Ground-space overlaps and the gap of a 4-state chain with a matrix-product ground state

On an infinite chain with the states |0⟩, |1⟩, |2⟩, |3⟩, Ω has amplitudes ⋯A(s₁)A(s₂)⋯, where
A(0) = [[2,−1], [−2,1]]
A(1) = [[1,0], [0,0]]
A(2) = [[2,2], [−1,−1]]
A(3) = [[2,1], [1,−2]]
In H = Σhᵢ, each h projects 2 adjacent sites on the kernel of their density matrix in Ω. Bound the bulk gap Δ.

All bounds are rounded outwards (lower ones down, upper ones up). Percentages come from the printed bounds.

The entries of A(s₁)A(s₂) give the 2-site states that occur in Ω:
(1,1): 6|00⟩ + 2|01⟩ + 5|02⟩ + 3|03⟩ + 2|10⟩ + |11⟩ + 2|12⟩ + 2|13⟩ + 2|21⟩ + 2|22⟩ + 6|23⟩ + 2|30⟩ + 2|31⟩ + 3|32⟩ + 5|33⟩
(1,2): −3|00⟩ + 5|02⟩ + 4|03⟩ − |10⟩ + 2|12⟩ + |13⟩ + 2|22⟩ − 2|23⟩ − |30⟩ + 3|32⟩
(2,1): −6|00⟩ − 2|01⟩ − 5|02⟩ − 3|03⟩ − |21⟩ − |22⟩ − 3|23⟩ + 6|30⟩ + |31⟩ + 4|32⟩
(2,2): 3|00⟩ − 5|02⟩ − 4|03⟩ − |22⟩ + |23⟩ − 3|30⟩ + 4|32⟩ + 5|33⟩
They span 4 of 16 dimensions. Products of length 1 span all 2×2 matrices and 2 sites have exactly 4 zero-energy states. So on any longer stretch those differ only by their end indices, and Ω is the infinite chain's only one.

Lower bounds. Let εₘ be the least nonzero level of m consecutive terms with open ends. Terms more than 1 apart commute, so their products are ≥ 0, and ‖h‖ ≤ 1. Squaring the block and adding its translates, as Knabe did, then gives Δ ≥ (mεₘ − 1)/(m − 1). Gosset and Mozgunov's weights j(m + 1 − j) on the terms give (25/21)(ε₄ − 1/5) at m = 4. A semidefinite program also finds a γ for which H² − γH splits into positive m-term pieces and positive distant products, so Δ ≥ γ.
m | largest matrix | εₘ ≥ | Knabe | Gosset–Mozgunov | unknowns in the program | γ | seconds
2 | 64 | 0.2701 | none | none | 67 | 0.0725 | 0.06
3 | 256 | 0.2831 | none | none | 1830 | 0.2232 | 5
4 | 1024 | 0.2508 | 0.00106 | 0.0604 | – | not run | 1

The transfer map E(X) = ΣA(s)XA(s)ᵀ is [[13,4,4,6], [−4,−4,1,−5], [−4,1,−4,−5], [6,−3,−3,6]] on X₁₁,X₁₂,X₂₁,X₂₂. From (x + 5)(x − 15)(x² − x − 28) = 0 its top eigenvalue is λ = 15, with left eigenvector L = [[66,9], [9,34]] and right R = [[2,−1], [−1,2]]. The next in modulus is 5.82, so the correlation length is 1.06.

Inner products of n-site ground states are entries of Eⁿ:
E²: [[173,22,22,74], [−70,16,−9,−39], [−70,−9,16,−39], [138,15,15,102]]
E³: [[2517,404,404,1262], [−1172,−236,−111,−689], [−1172,−111,−236,−689], [2286,201,201,1290]]
E⁴: [[37061,5070,5070,18634], [−17982,−1788,−2413,−9431], [−17982,−2413,−1788,−9431], [35850,4671,4671,19446]]
They fix δ = ‖G_XY G_YZ − G_XYZ‖, where G projects on the zero-energy states of adjacent stretches X, Y, Z. Following Fannes, Nachtergaele and Werner, cover the chain by blocks XY of m terms, s = |X| = |Z| sites apart. Each is at least εₘ(1 − G), and those projectors add up to an operator with gap at least 1 − 2δ. Averaging over the s placements gives Δ ≥ (s/m)εₘ(1 − 2δ):
2+1+2 sites: δ ≤ 0.678, no bound
2+2+2 sites: δ ≤ 0.163, Δ ≥ (2/3)·0.2831·0.674 ≥ 0.127
3+2+3 sites: δ ≤ 0.156, Δ ≥ (3/4)·0.2508·0.688 ≥ 0.129
Nachtergaele's martingale method instead sorts an excitation by the leftmost site Z at which it leaves the ground space. If YZ has n sites and m terms, X is infinite and δ√n < 1, then Δ ≥ εₘ(1 − δ√n)²/m:
∞+2+1 sites: δ ≤ 0.155, δ√3 ≤ 0.269, Δ ≥ 0.2701·0.731²/2 ≥ 0.0721
∞+3+1 sites: δ ≤ 0.0909, δ√4 ≤ 0.182, Δ ≥ 0.2831·0.818²/3 ≥ 0.0631
∞+4+1 sites: δ ≤ 0.0228, δ√5 ≤ 0.051, Δ ≥ 0.2508·0.949²/4 ≥ 0.0564

One site has density matrix [[1148,285,139,17], [285,132,123,234], [139,123,524,385], [17,234,385,926]]/2730. A single mode Σₓe^(ikx)(Oₓ − ⟨O⟩)Ω is orthogonal to Ω, so Δ is at most its energy f/S, where f and S are the Fourier sums over all x of ⟨O₀†HOₓ⟩ and of the connected Cₓ = ⟨O₀†Oₓ⟩. Cₓ and S come from unrounded values. The 9 best distinct bounds from the |s⟩⟨t|, with k the best multiple of π/2 or π/3 for each O:
O | ⟨O⟩ | C₀, C₁, C₂ | f | k | S | Δ ≤
|0⟩⟨0| | 82/195 | 0.244, 574/7605, −0.0161 | 0.266 + 0.200 cos k | 2π/3 | 0.201 | 0.826
|0⟩⟨1| | 19/182 | 0.0375, 0.00302, −0.000227 | 0.04088 + 0.01742 cos k | π | 0.03023 | 0.777
|0⟩⟨2| | 0.0509 | 0.189, −0.00259, 0.000123 | 0.1905 + 0.001068 cos k | π | 0.1956 | 0.969
|0⟩⟨3| | 17/2730 | 0.339, 0.000401, 0.0487 | 0.3397 + 0.004656 cos k | 0 | 0.4593 | 0.750
|2⟩⟨2| | 0.192 | 0.155, −0.0240, 0.00922 | 0.18863 + 0.0048648 cos k | π | 0.22912 | 0.803
|3⟩⟨0| | 17/2730 | 0.420, 0.000401, 0.0487 | 0.3124 − 0.006934 cos k | 0 | 0.5406 | 0.566
|3⟩⟨1| | 3/35 | 0.0410, 19/6370, 57/12250 | 0.03617 + 0.001285 cos k | 0 | 0.05935 | 0.632
|3⟩⟨2| | 11/78 | 0.172, −0.00499, 0.00468 | 0.225 + 0.00448 cos k | π | 0.193 | 1.15
|3⟩⟨3| | 0.339 | 0.224, −0.00394, 0.00124 | 0.2613 + 0.04276 cos k | π | 0.2357 | 0.928
Optimizing a plane wave of one tensor that replaces the A's on 1, 2, 3, 4 sites (12, 48, 192, 768 parameters, 3 s) gives Δ ≤ 0.2328, 0.2313, 0.2312, 0.2311 at k = 0.

So 0.2232 ≤ Δ ≤ 0.2311, a width of 3.4% of the upper bound. Overlapping blocks reach 56% of the upper bound, and the martingale method 31%.